Branching on symmetry in a 2-RDM bound: 8 electrons in 6 orbitals of nitrosyl fluoride with its N–F bond stretched to 3.70 Å

Nitrosyl fluoride (FNO, SMILES O=NF), with its N–F bond stretched from 1.49 to 3.70 Å. Bond lengths in Å: O–N 1.14. We keep 8 electrons in 6 localized RHF/cc-pVDZ orbitals, and freeze the other 16. Filled in the mean field: 1 = σ(N–F), 2 = sp(N), 3 = π(O–N), 4 = p(F). Empty: 5 = π*(O–N), 6 = σ*(O–N–F).

H = Σ h_pq E_pq + ½ Σ (pq|rs)(E_pq E_rs − δ_qr E_ps), where E_pq = a_p†a_q + b_p†b_q, and a and b annihilate up and down electrons. Our bounds are for this finite model, defined by these rounded integrals, with h_pq = h_qp, (pq|rs) = (qp|rs) = (rs|pq) and all others zero. All energies are in millihartree.
h11 = −3068, h22 = −3409, h33 = −3015, h44 = −3116, h55 = −2831, h66 = −2969, h12 = −18, h16 = 81, h26 = −39, h35 = 249, h45 = −1
(11|11) = 649, (11|22) = 225, (11|33) = 190, (11|44) = 673, (11|55) = 206, (11|66) = 303, (22|22) = 801, (22|33) = 450, (22|44) = 146, (22|55) = 592, (22|66) = 526, (33|33) = 637, (33|44) = 129, (33|55) = 583, (33|66) = 478, (44|44) = 878, (44|55) = 135, (44|66) = 244, (55|55) = 630, (55|66) = 511, (66|66) = 511
(12|12) = 16, (13|13) = 2, (14|14) = 36, (15|15) = 4, (16|16) = 159, (23|23) = 31, (25|25) = 87, (26|26) = 74, (35|35) = 179, (36|36) = 14, (46|46) = 7, (56|56) = 22
(11|12) = 4, (11|16) = −192, (11|26) = 10, (11|35) = −19, (11|45) = 2, (22|12) = −1, (22|16) = 166, (22|26) = −1, (22|35) = −161, (22|45) = −1, (33|16) = 138, (33|26) = −1, (33|35) = 77, (33|45) = −1, (44|12) = 4, (44|16) = −237, (44|26) = 11, (44|35) = −8, (44|45) = 2, (55|16) = 155, (55|35) = −37, (55|45) = −1, (66|12) = 2, (66|16) = 103, (66|26) = 3, (66|35) = −28, (66|45) = −1
(12|16) = −1, (12|26) = 35, (13|15) = −2, (13|36) = 5, (13|56) = −3, (14|46) = −16, (15|36) = −3, (15|56) = 9, (16|26) = −3, (16|35) = −17, (16|45) = −1, (23|25) = −50, (25|56) = 1, (26|35) = −1, (36|56) = −4

We want a narrow window on the energy E of the lowest singlet. Does symmetry help more than further positivity conditions? The variational 2-RDM (two-electron reduced density matrix) lower bound, or bootstrap, is a semidefinite program. Its unknowns are the one- and two-body moments (expectation values), and it minimizes ⟨H⟩ under conditions that the true state meets. The moments that it finds, the minimizer, need not be those of any state. They can be taken real, and averaged over spin rotations and the changes of orbitals' signs that leave H unchanged. We start with the sum rules ⟨N⟩ = 8, ⟨E_pq N⟩ = 8⟨E_pq⟩ and ⟨S²⟩ = 0, and with ⟨O†O⟩ ≥ 0 for every O that removes two electrons (the P condition), adds two (Q) or moves one (G). Our plan from the start is to branch on a symmetry. In the first step we compare that with some cheap conditions, and then we set a target for the gap. At each later step we try further conditions, going on to larger ones, up to a limit, if none gains much. We shortlist them by their results, and from that list keep the cheapest that meets the target, or else the cheapest that gains at least nine tenths as much as the best.

For orbital 1, say, α1 = a1†a1, β1 = b1†b1, α1′ = 1 − α1, n1 = E11, m1 = 2 − n1, q1 = n1 − 1, S1 is its spin, and z1 and s1 project on zero and single occupation. A configuration lists the number of electrons in each orbital. The upper bound comes from a trial state, here the lowest singlet eigenvector, at −15336.065. Its main configurations, with their weights rounded down, are 122201 38.4%, 222200 35.1%, 022202 22.3%, 120221 1.3%, 220220 1.1%, 020222 0.81%. Numbers are computed in floating point unless they are called proved. Proved bounds are rounded outwards. Unproved energies and gains can be off by 1 in their last digit, as we round them so that they add up. Working uses the printed numbers, an expectation value given without working uses the unrounded moments, and a 0 may be a small number rounded.

Step 1. P, Q and G give −15338.026, which leaves a gap of 1.961. We show a few of the moments, rounded, in units of 10⁻⁴. We mostly pick ones that differ a lot from the trial state's, or that a test below depends on.
moment | meaning | trial state | minimizer
z3 | π(O–N) empty | 335 | 355
m3q6 | holes in π(O–N) times excess electrons in σ*(O–N–F) | −68 | 311
n5q6 | electrons in π*(O–N) times excess electrons in σ*(O–N–F) | −85 | 255
q1m3 | excess electrons in σ(N–F) times holes in π(O–N) | 68 | −292
S3·S6 | spin correlation of π(O–N) and σ*(O–N–F) | −8 | −61
E61 | an electron from σ(N–F) to σ*(O–N–F) | 1083 | 1047
E61E53 | electrons from σ(N–F) to σ*(O–N–F) and from π(O–N) to π*(O–N) | 19 | 422
Against the trial state, the minimizer changes the terms of H that move no electrons by +3.12. Among the others, it saves most on moving an electron from σ(N–F) to σ*(O–N–F) (−2.22), then two electrons from σ(N–F) and π(O–N) to π*(O–N) and σ*(O–N–F) (−1.50), then a pair from π(O–N) to π*(O–N) (−1.19).

To find the numbered tests, we scan thousands of simple inequalities at the minimizer, and pick a few that it breaks, favouring short ones with a large estimated gain.

(1) X = β3′ + α6 − α3′ takes integer values, so X(X − 1) ≥ 0.
⟨½X(X − 1)⟩ = ⟨α3′ − α3′β3′ − α3′α6 + β3′α6⟩ = 365 − 355 − 281 + 240 = −31, which is impossible. The trial state gives 2.5.

Erdahl's T1 condition is ⟨O†O + OO†⟩ ≥ 0 for any sum O of products of three annihilators. The three-body terms cancel. T2 is like T1, but for products of a creator followed by two annihilators. Braces limit O to some orbitals. Three sets in braces give the orbitals for each of O's three factors. Doublet or quartet limits O to that spin. We can ask that a few orbitals have a positive reduced density matrix, with only the electron numbers and spins that the other orbitals can complete. Its higher moments are new unknowns, shared with any other condition on those orbitals.
A condition's cost is its number of Lagrange multipliers: one for an equation or inequality, and r(r + 1)/2 for each spin block with r rows, which makes 2034 for P, Q and G. Its least eigenvalue is that of its matrix at the current minimizer, in the moments' units, with a row for each distinct product of operators. Its gain is the rise in the bound when we add it and solve again. A density matrix has a row for each allowed state. Higher moments are chosen to make the least eigenvalue as large as possible, even where kept conditions share them.
To search for good orbitals for a type of condition, we estimate the gains of many choices, solve with up to three of the most promising, and list the best. Other candidates may just take the orbitals of a numbered test. In all we solve with 10 conditions, and list 5.
condition | cost | least eigenvalue | gain
(1) alone | 1 | – | 0.069
T1 on {1,2} | 3 | 3630 | 0.000
density matrix of {3,6} | 15 | −7.7 | 0.069
doublet T1 on {5}{1,6}{3,6} | 28 | −58 | 0.122
quartet T2 on {3,5,6} | 45 | −35 | 0.256

Now consider symmetry. Every term of H changes the number of electrons in {1,2,6} by an even amount, so an eigenstate can be taken to have a definite parity there, which is that of the number of singly occupied orbitals.
{1,2,6} is even in the trial state, which requires four inequalities. The minimizer does worst on s1 + s2 − s6 ≥ 0, with ⟨s1 + s2 − s6⟩ = 4027 + 5 − 4036 = −4, which shows that it mixes in the other parity.

We can add the density matrix of such a set with both parities, or branch: solve once with only its even states and once with only its odd ones, and take the lower of the two bounds.
orbitals | both parities | even | odd | gain
{1,2,6} | −15337.780 | −15337.762 | −15331.210 | 0.264
As planned, we branch on {1,2,6}, which gains more than the best of the conditions above, though we put a low cap on their cost. The density matrix with both parities already gives 0.246 of that gain. Adding all of T1 instead would gain 0.506 at a cost of 2695. The odd branch is already above the trial state, so only the even one needs more work, and its gap is 1.697. We set a target of 0.2. From now on, a density matrix keeps only the states that can occur in that branch.

Step 2.
moment | meaning | trial state | minimizer
m3q6 | holes in π(O–N) times excess electrons in σ*(O–N–F) | −68 | 298
q1m3 | excess electrons in σ(N–F) times holes in π(O–N) | 68 | −289
S1·S3 | spin correlation of σ(N–F) and π(O–N) | 1 | 55
S1·S5 | spin correlation of σ(N–F) and π*(O–N) | −8 | −63
E61 | an electron from σ(N–F) to σ*(O–N–F) | 1083 | 1058

The negative eigenvalues of the whole T1 matrix, over spin orbitals, add up to −709 in those units, with most weight on products of the orbitals 356 (28%), 135 (19%), 566 (12%) and 156 (11%). Those of T2 add up to −4883, led by 1†56 (6%), 5†56 (6%), 3†13 (6%) and 6†13 (6%).

(2) The spin of π*(O–N) can't pair fully with σ(N–F) and p(F) at once. They have spin j ≤ 1, and its product with a spin ½ is at least −(j + 1)/2. So S5·(S1 + S4) ≥ −s5.
⟨s5 + S1·S5 + S4·S5⟩ = 21 + (−63) + (−7) = −49, which is impossible. The trial state gives 8.7. Mixing in 49/57.7 ≈ 85% of the trial state would repair it, so alone it can close at most that much of the gap.

(3) W = S3·S6 − 2 S1·S3 vanishes unless π(O–N) has an unpaired electron. If only orbital 6 has one too, W ≥ −¾, and if only 1 has, W ≥ −½. If both have, W is −¼ in the quartet and ¼ ± ½√7 in the doublets. So, rounding down, W ≥ −(9/8) s3.
⟨(9/8) s3 + S3·S6 − 2 S1·S3⟩ = (9/8)(18) + (−61) − 2(55) ≈ −151, which is impossible. The trial state gives 8.1.

T2′ extends T2 by letting each of its two squares add its own single annihilators, on any of the same orbitals, to O.
We solve with 16 conditions, and list 9.
condition | cost | least eigenvalue | gain
(2) alone | 1 | – | 0.090
(3) alone | 1 | – | 0.096
T2 on {1,6}†{3}{3,5} | 24 | −90 | 0.156
T1 on {1,5,6} | 37 | −66 | 0.137
quartet T2 on {3,5,6} | 45 | −36 | 0.278
T2′ on {5}†{5}{1,6} | 58 | −108 | 0.129
density matrix of {1,3,6} | 80 | −14 | 0.297
density matrix of {3,5,6} | 80 | −11 | 0.901
density matrix of {1,4,5} | 80 | −3.9 | 0.112
We keep the density matrix of {3,5,6}, and the gap falls to 0.796.

Step 3.
moment | meaning | trial state | minimizer
s6 | σ*(O–N–F) singly occupied | 4009 | 4003
m3q6 | holes in π(O–N) times excess electrons in σ*(O–N–F) | −68 | −14
q1m2 | excess electrons in σ(N–F) times holes in sp(N) | 15 | 62
E61n5 | an electron from σ(N–F) to σ*(O–N–F), times electrons in π*(O–N) | 64 | −177
E61E53 | electrons from σ(N–F) to σ*(O–N–F) and from π(O–N) to π*(O–N) | 19 | 447

The negative eigenvalues of T2 add up to −2292, led by 1†56 (12%), 6†13 (10%), 6†56 (5%) and 5†35 (4%).

(4) This tests the amplitude for moving an electron from σ(N–F) to σ*(O–N–F) with the T2 operators u = b6†a5a6 and v = b1†a5a6, writing (u,v) for ⟨u†v + vu†⟩.
(u,u) = ⟨α5α6β6′ + α5′α6′β6⟩ = ⟨β6 + α5α6 − α5β6 − α6β6⟩ = 4326 + 182 − 180 − 2325 = 2003
(v,v) = ⟨β1′α5α6 + β1α5′α6′⟩ = ⟨β1 − β1α5 − β1α6 + α5α6⟩ = 5681 − 228 − 2006 + 182 = 3629
(u,v) = ⟨b6†b1 − b6†b1α5 − b6†b1α6⟩ = 536 − (−51) − (−2150) = 2737
For O = 4u − 3v, (O,O) = 16(2003) + 9(3629) − 24(2737) = −979, which is impossible. The trial state gives 126.

We solve with 12 conditions, and list 6.
condition | cost | least eigenvalue | gain
T2 on {1,6}†{5}{6} | 13 | −37 | 0.091
T2 on {1,6}†{5}{1,6} | 46 | −63 | 0.116
density matrix of {1,5,6} | 80 | −6.6 | 0.194
density matrix of {1,3,6} | 80 | −5.1 | 0.112
T2′ on {1,2} | 81 | 0.02 | 0.000
doublet T2 on {4,5}†{1,5}{1,6} | 105 | −51 | 0.113
We keep the density matrix of {1,5,6}, and the gap falls to 0.602.

Step 4.
moment | meaning | trial state | minimizer
m4 | holes in p(F) | 5 | 94
s1 | σ(N–F) singly occupied | 4012 | 3986
S4·S5 | spin correlation of p(F) and π*(O–N) | −3 | −49
E61 | an electron from σ(N–F) to σ*(O–N–F) | 1083 | 1043
E61m3 | an electron from σ(N–F) to σ*(O–N–F), times holes in π(O–N) | 55 | −64
Against the trial state, the minimizer changes the terms of H that move no electrons by +0.71. Among the others, it saves most on moving an electron from σ(N–F) to σ*(O–N–F) (−1.47), then two electrons from σ(N–F) and π(O–N) to π*(O–N) and σ*(O–N–F) (−1.44), then a pair from sp(N) to σ*(O–N–F) (−0.51).

The negative eigenvalues of T1 add up to −168, led by 356 (26%), 136 (11%), 135 (10%) and 116 (9%). Those of T2 add up to −1349, led by 1†35 (7%), 5†15 (7%), 3†13 (6%) and 5†56 (6%).

(5) This tests the amplitude for moving an electron from σ(N–F) to σ*(O–N–F) with the T2 operators u = b1†a1a6, v = b3†a1a3 and w = b3†a3a6.
(u,u) = ⟨α1β1′α6 + α1′β1α6′⟩ = ⟨β1 − α1β1 + α1α6 − β1α6⟩ = 5710 − 3717 + 20 − 2000 = 13
(v,v) = ⟨α1α3β3′ + α1′α3′β3⟩ = ⟨α3′ − α1α3′ + α1β3′ − α3′β3′⟩ = 345 − 183 + 188 − 333 = 17
(w,w) = ⟨α3β3′α6 + α3′β3α6′⟩ = ⟨α3′ − α3′β3′ − α3′α6 + β3′α6⟩ = 345 − 333 − 168 + 162 = 6
(u,v) = ⟨−a6†b3†b1a3⟩ = −13
(u,w) = ⟨−a1†b3†b1a3⟩ = 5
(v,w) = ⟨a6†a1α3′ − a6†a1β3′⟩ = −9 − (−23) = 14
For O = u + v − w, (O,O) = 13 + 17 + 6 + 2(−13) − 2(5) − 2(14) = −28, which is impossible. The trial state gives 4.8.

We solve with 23 conditions, and list 12. From a long list like this one we also drop some at random, but never the best of all.
condition | cost | least eigenvalue | gain
doublet T2 on {3}†{3}{1,6} | 10 | −16 | 0.005
T2 on {1,6}†{5}{1,6} | 46 | 4.2 | 0.000
T2 on {3,5}†{3}{1,6} | 46 | −20 | 0.089
density matrix of {2,3,5} | 80 | −0.27 | 0.046
density matrix of {1,3,6} | 80 | −2.7 | 0.023
T2′ on {1,2} | 81 | 0.05 | 0.000
T2′ on {3,5}†{1}{1,6} | 108 | −7.6 | 0.007
T2′ on {3,5}†{3}{1,6} | 146 | −20 | 0.089
T1 on {1,3,5,6} | 220 | −20 | 0.020
density matrix of {1,3,5,6} | 364 | −3.4 | 0.416
T2 on {3,4,5}†{1,6}{3,5} | 378 | −27 | 0.131
T2′ on {3,5}†{3,6}{1,5,6} | 520 | −25 | 0.107
The last addition has cut the gain of T2 on {1,6}†{5}{1,6} from 0.116 to 0.000. We keep the density matrix of {1,3,5,6}, and the gap falls to 0.186.

That meets the target. Without branching, the same additions and the density matrix of {1,2,6} with both parities would leave 0.214. For comparison, the even branch would leave 1.051 with all of T1 at a cost of 2695, or 0.092 with all of T2′ at a cost of 30201.

For the conditions that we kept, the Lagrange multipliers write H as a constant plus terms with nonnegative expectation values (a sum-of-squares certificate, too long to print). Rounding them and the trial state, checking in exact arithmetic and rounding the result outwards proves that the odd branch is at least −15331.211, and that −15336.252 ≤ E ≤ −15336.065.
Evaluating the certificate in the trial state shows where the remaining gap is, rounded so as to add up: 0.008 in P, 0.026 in Q, 0.073 in G, 0.043 in the density matrix of {1,2,6}, 0.004 in the density matrix of {3,5,6}, 0.003 in the density matrix of {1,5,6} and 0.029 in the density matrix of {1,3,5,6}.